Bounds on ground-state correlations in the ionic Hubbard model on the chain at n = 1

Spin-½ electrons move on an infinite one-dimensional lattice with sites A and B in each cell. Each cell's bonds, with the far end's cell offset in brackets, are A–B, B–A(1). Each site has two bonds.

  H = −Σ_bonds t T_ij + Σ_sites [(U/2) q_i² + ε q_i],

with T_ij = Σ_σ (c†_iσ c_jσ + h.c.) and q_i = n_i − 1. Here t = 1 and U = 4; ε = −0.5 on A; ε = 0.5 on B. There is n = 1 electron per site, and e is the ground-state energy per site. What can be proved about ⟨q(A0)⟩ and ⟨S(A0)·S(B0)⟩, with S_i the spin at i, and about other local means, in any ground state averaged over the translations and point symmetries of H? Sites are named by position, so B1 is site B of cell 1.

Bounds and proved ranges are rounded outwards (lower ends down, upper ends up). Percentages and ratios come from the printed numbers.

Averaging also over spin rotations and the particle–hole symmetry changes none of the means bounded here. The state's expectation values (moments) have the given density, and obey four more kinds of constraint. Minimizing and maximizing a mean over all symmetric moments that do so is a semidefinite program, whose dual certifies the range.

Positivity: ⟨O†O⟩ ≥ 0 for every O on one bond, and for all linear combinations of the following. Operators are taken from windows: those of radius 0 to 7, counted in bonds, around the sites A0 B0 hold 2, 4, 6, 8, 10, 12, 14 and 16 sites. The largest supplies c_i; b_i. That of radius 5 supplies S_i; {n_i, n_i²}; c_i c_i; c†_i c_j; c_i c_j; q_i c_j; S_i c_j; c†_i c_j c_j; S_i S_j; S_i c_l. Here a pair i, j is a bond; l is two bonds from i; b_iσ = (2n_i,−σ − 1)c_iσ. Adjoints and all spin components are included. These involve 849 moments and give e ≥ −0.6210.

Energy: a ground state lies below every trial state. Uncorrelated sites, filled at random so as to minimize just the on-site terms, have energy 0. A Hartree–Fock state (local spins up to 0.38, hardly any net spin) gives e ≤ −0.4857. Matrix-product states of bond dimension 16, 40 and 100 give e ≤ −0.5895, −0.5913 and −0.5914. So the moments' energy is held below −0.5914.

Stationarity: ⟨[H, O]⟩ = 0 for every number-conserving O. A search among O of low degree gave 35 independent equations with no new moments, raising the bound to −0.6194. Examples follow. We write P_ij = c†_i↑ c†_i↓ c_j↓ c_j↑ + h.c., X_ij = Σ_σ (c†_iσ c_jσ + h.c.)(n_i,−σ − ½), Y_ij = Σ_σ (c†_iσ c_jσ + h.c.)(n_i,−σ − n_j,−σ)², S_ij = ½ c†_i σ c_j + h.c. (σ being the Pauli matrices) and R_kij = c†_k↑ c†_k↓ (c_i↓ c_j↑ + c_j↓ c_i↑) + h.c.
O = Σ_σ c†_iσ c_jσ − h.c., with i = B1, j = A1, gives after merging equivalent terms
  −2⟨q(A1)⟩ + 2⟨q(B1)⟩ + ⟨T(A1,B1)⟩ − 4⟨X(A1,B1)⟩ + 4⟨X(B1,A1)⟩ − ⟨T(A1,A2)⟩ + ⟨T(B0,B1)⟩ = 0.
From the best trial state's unrounded means these terms are about −0.145, −0.145, 0.988, −0.337, −0.337, −0.012 and −0.012, which cancel to three decimals. Without stationarity, the moments found at the lowest and highest ⟨q(A0)⟩ make it 1.28 and −1.12.
O = Σ_σ (n_i,−σ − ½) c†_iσ c_jσ − h.c., with i = B1, j = A1, gives after merging equivalent terms
  −1 + 2⟨q(B1)²⟩ − ⟨q(A1) q(B1)⟩ + 4⟨S(A1)·S(B1)⟩ + 2⟨P(A1,B1)⟩ + ⟨X(B1,A1)⟩ + 2⟨Y(A1,B1)⟩ + ⟨X(B0,B1)⟩ − 0.5⟨q(B1) T(A1,A2)⟩ + 2⟨S(B1)·S(A1,A2)⟩ + ⟨R(B1,A1,A2)⟩ = 0.
From the best trial state's unrounded means these terms are about −1.000, 0.433, 0.096, −1.247, 0.174, −0.084, 1.684, 0.045, 0.095, −0.380 and 0.184, which cancel to three decimals. Without stationarity, the moments found at the lowest and highest ⟨q(A0)⟩ make it 0.04 and 0.20.

Stability: the state is a ground state of H − μN for some chemical potential μ, so ⟨O†[H − μN, O]⟩ ≥ 0. This is imposed for linear combinations of one-site operators from the window of radius 5. Particle–hole symmetry allows μ = 0, so they may add or remove particles. For Hermitian O it is the sum rule ⟨[O, [H, O]]⟩ ≥ 0:
  O = q(A0) gives 2⟨T(A0,B0)⟩ ≥ 0.

The table has the proved ranges as constraints are added, and then as some are weakened again.
constraints | ⟨q(A0)⟩ | ⟨S(A0)·S(B0)⟩ | seconds
single bonds and energy | −0.405 to 0.604 | −0.731 to −0.094 | <0.1
positivity and energy | −0.020 to 0.180 | −0.377 to −0.253 | 8
+ stationarity | 0.049 to 0.112 | −0.352 to −0.264 | 8
+ stability | 0.049 to 0.112 | −0.352 to −0.264 | 7
all four, with the mean-field ceiling −0.4857 | 0.012 to 0.167 | −0.375 to −0.152 | 7
no energy ceiling | −0.013 to 0.172 | −0.375 to 0.250 | 8
no energy ceiling and no stability | −0.808 to 0.637 | −0.383 to 0.250 | 7
For ⟨q(A0)⟩, stationarity narrows the range by 69%. With no ceiling it is 2.9 times as wide, and there stability cuts 87% of the range. For ⟨S(A0)·S(B0)⟩, stationarity narrows the range by 29%. With no ceiling it is 7.1 times as wide.

With all constraints, the proved ranges are these, beside uncertified values.
mean | bonds apart | proved range | best trial state | mean field
⟨q(A0)⟩ | 0 | 0.049 to 0.112 | 0.073 | 0.068
⟨T(A0,B0)⟩ | 1 | 0.931 to 1.087 | 0.988 | 0.894
⟨T(A0,B1)⟩ | 3 | −0.374 to −0.071 | −0.207 | −0.112
⟨S(A0)·S(B0)⟩ | 1 | −0.352 to −0.264 | −0.312 | −0.215
⟨S(A0)·S(B1)⟩ | 3 | −0.275 to 0.139 | −0.090 | −0.142
⟨q(A0) q(B0)⟩ | 1 | −0.130 to −0.076 | −0.096 | −0.106
⟨q(A0) q(B1)⟩ | 3 | −0.074 to 0.051 | −0.009 | −0.006
⟨P(A0,B0)⟩ | 1 | 0.072 to 0.106 | 0.087 | 0.099
⟨P(A0,B1)⟩ | 3 | −0.041 to 0.048 | 0.003 | 0.001

The sign of the spin correlation is antiferromagnetic for ⟨S(A0)·S(B0)⟩, and left open for ⟨S(A0)·S(B1)⟩. The ranges exclude the mean-field value of ⟨T(A0,B0)⟩ and ⟨S(A0)·S(B0)⟩. The energy itself is known to 4.7% of the 0.5914 gained over the uncorrelated sites: −0.6194 ≤ e ≤ −0.5914.